Heat-bath dynamics of the paths of a 3-state Markov chain

A doubly infinite sequence of the letters a, b, c is a stationary Markov chain, whose transition matrix is [[3,1,2], [4,0,2], [2,1,3]]/6. At rate 1 each site is redrawn given all the others. Bound the generator's gap Δ in equilibrium.

All bounds are rounded outwards (lower ones down, upper ones up). The percentage width comes from the printed bounds, as does the percentage after “at least”, which is rounded down.

Minus the generator is H = Σhᵢ, with projectors hᵢ = 1 − (conditional average over site i). In each context, with a dot for that site, the odds of a:b:c are
9:4:4 in a·a
3:0:2 in a·b
3:1:3 in a·c
3:0:1 in b·a
2:0:1 in b·b
4:0:3 in b·c
3:2:3 in c·a
2:0:3 in c·b
4:2:9 in c·c
The moves connect all fillings of 2 or more sites, so only constants are invariant.

Path coupling gives Δ ≥ κ if a one-site difference between two copies always heals faster, by κ, than it spreads. The same update rule extends to forbidden configurations, so the copies may pass through those. The difference heals at rate 1, and spreads at the total variation by which it shifts a neighbour's law. When the site beyond is a, b, c, that is:
difference | left | right | worst total
a/b | 4/17, 1/12, 1/4 | 4/17, 1/15, 1/7 | 33/68
a/c | 23/119, 5/28, 9/40 | 21/136, 1/5, 6/35 | 17/40
b/c | 6/35, 2/21, 2/15 | 3/8, 4/15, 32/105 | 153/280
So κ = 1 − 153/280 = 127/280.

H² is H plus anticommutators, and only nearby ones can be negative. They obey {hᵢ,hⱼ} ≥ −c(hᵢ + hⱼ), with c the largest canonical correlation below 1 between the two sites, given the rest. The leading cases, one for each nonzero value:
context | joint weights | c²
a··a | [[27,12,12], [12,0,4], [12,8,12]] | 80920x² − 6751x + 81 = 0, x = 0.0689
a··b | [[9,0,6], [4,0,2], [4,0,6]] | 16/357
a··c | [[9,3,9], [4,0,3], [4,2,9]] | 437325x² − 28504x + 324 = 0, x = 0.0505
b··a | [[9,4,4], [0,0,0], [3,2,3]] | 0.0262
b··b | [[6,0,4], [0,0,0], [2,0,3]] | 10²/(10·5·8·7) = 1/28
b··c | [[12,4,12], [0,0,0], [4,2,9]] | 0.0298
c··a | [[9,4,4], [6,0,2], [9,6,9]] | 81600x² − 7495x + 81 = 0, x = 0.0793
c··b | [[6,0,4], [4,0,2], [6,0,9]] | 19/360
c··c | [[12,4,12], [8,0,6], [12,6,27]] | 49000x² − 3535x + 36 = 0, x = 0.0599
So c ≤ 0.282: H² ≥ (1 − 2c)H gives Δ ≥ 0.436.

The transfer matrix on a, b, c is [[3,1,2], [4,0,2], [2,1,3]]/6. From (6x + 1)(6x − 1)(x − 1) = 0 its top eigenvalue is 1, with left vector (16, 5, 14) and right (1, 1, 1). So P(aa) = 8/35, P(ab) = 8/105, P(ac) = 16/105, P(ba) = 2/21, P(bc) = 1/21, P(ca) = 2/15, P(cb) = 1/15, P(cc) = 1/5.

Upper bounds. A test function Σₓe^(ikx)uₓ gives Δ ≤ f/S, its Dirichlet form over its variance, per site. Below, [w] is 1 where the string w occurs and 0 elsewhere. For u = [b] at k = π, f sums probability × rate × |change|² over one direction of each move that contributes: a(b→a)a 16/315 × 9/17 × 1; a(b→a)c 8/315 × 3/7 × 1; a(c→b)a 16/315 × 4/17 × 1; a(c→b)c 8/105 × 1/7 × 1; c(b→a)a 2/45 × 3/8 × 1; c(b→a)c 1/45 × 4/15 × 1; c(c→b)a 1/15 × 1/4 × 1; c(c→b)c 1/10 × 2/15 × 1. S is the Fourier sum of the covariances at all distances. The best few distinct bounds from each length of string, with k the best multiple of π/2 or π/3 for each u:
u | mean | covariance at distance 0, 1, … | k | S | f | Δ ≤
[b] | 1/7 | 6/49, −1/49, 1/294 | π | 6/35 | 0.1132 | 0.661
[c] | 2/5 | 6/25, 1/25, 1/150 | 0 | 42/125 | 0.2234 | 0.665
[a] − [b] | 11/35 | 614/1225, −51/1225, 307/22050 | π | 754/1225 | 0.465 | 0.756
[a] − [c] | 2/35 | 1046/1225, 171/1225, 523/22050 | 0 | 1.19 | 0.796 | 0.669
[ba] | 2/21 | 38/441, −4/441, 2/1323 | π | 34/315 | 0.103 | 0.955
[cc] | 1/5 | 4/25, 3/50, 1/100 | 0 | 38/125 | 381/1400 | 0.896
[aaa] | 4/35 | 124/1225, 54/1225, 19/1225 | 0 | 0.224 | 0.298 | 1.34
[ccc] | 1/10 | 9/100, 1/25, 3/200 | 0 | 103/500 | 661/2800 | 1.15
Optimizing u on 2, 3, 4, 5, 6 sites (5, 14, 38, 104, 284 parameters, 0.5 s) gives Δ ≤ 0.6506, 0.646445, 0.646426, 0.646425, 0.646425 at k = π.

Lower bounds. Let εₘ be the least nonzero level of m consecutive terms with the worst fixed boundary. Terms more than 1 apart commute, so their products are ≥ 0, and ‖h‖ ≤ 1. Squaring the block and adding its translates, as Knabe did, then gives Δ ≥ (mεₘ − 1)/(m − 1). Gosset and Mozgunov's weights j(m + 1 − j) on the terms give (35/32)(ε₅ − 1/7) at m = 5. A semidefinite program also finds a γ for which H² − γH splits into positive m-term pieces and positive distant products, so Δ ≥ γ.
m | largest matrix | εₘ ≥ | that boundary | Knabe | Gosset–Mozgunov | unknowns in the program | γ | seconds
2 | 8 | 0.7183 | c…a | 0.4366 | 0.4366 | 17 | 0.573 | 0.04
3 | 22 | 0.7008 | c…a | 0.5512 | 0.556 | 178 | 0.6441 | 0.07
4 | 60 | 0.6774 | c…a | 0.569 | 0.568 | 1470 | 0.646368 | 1
5 | 164 | 0.6721 | c…a | 0.590 | 0.578 | – | not run | 0.06

So 0.646368 ≤ Δ ≤ 0.646425, a width of 0.0088% of the upper bound. The level ε₅ exceeds Δ by at least 3.9%.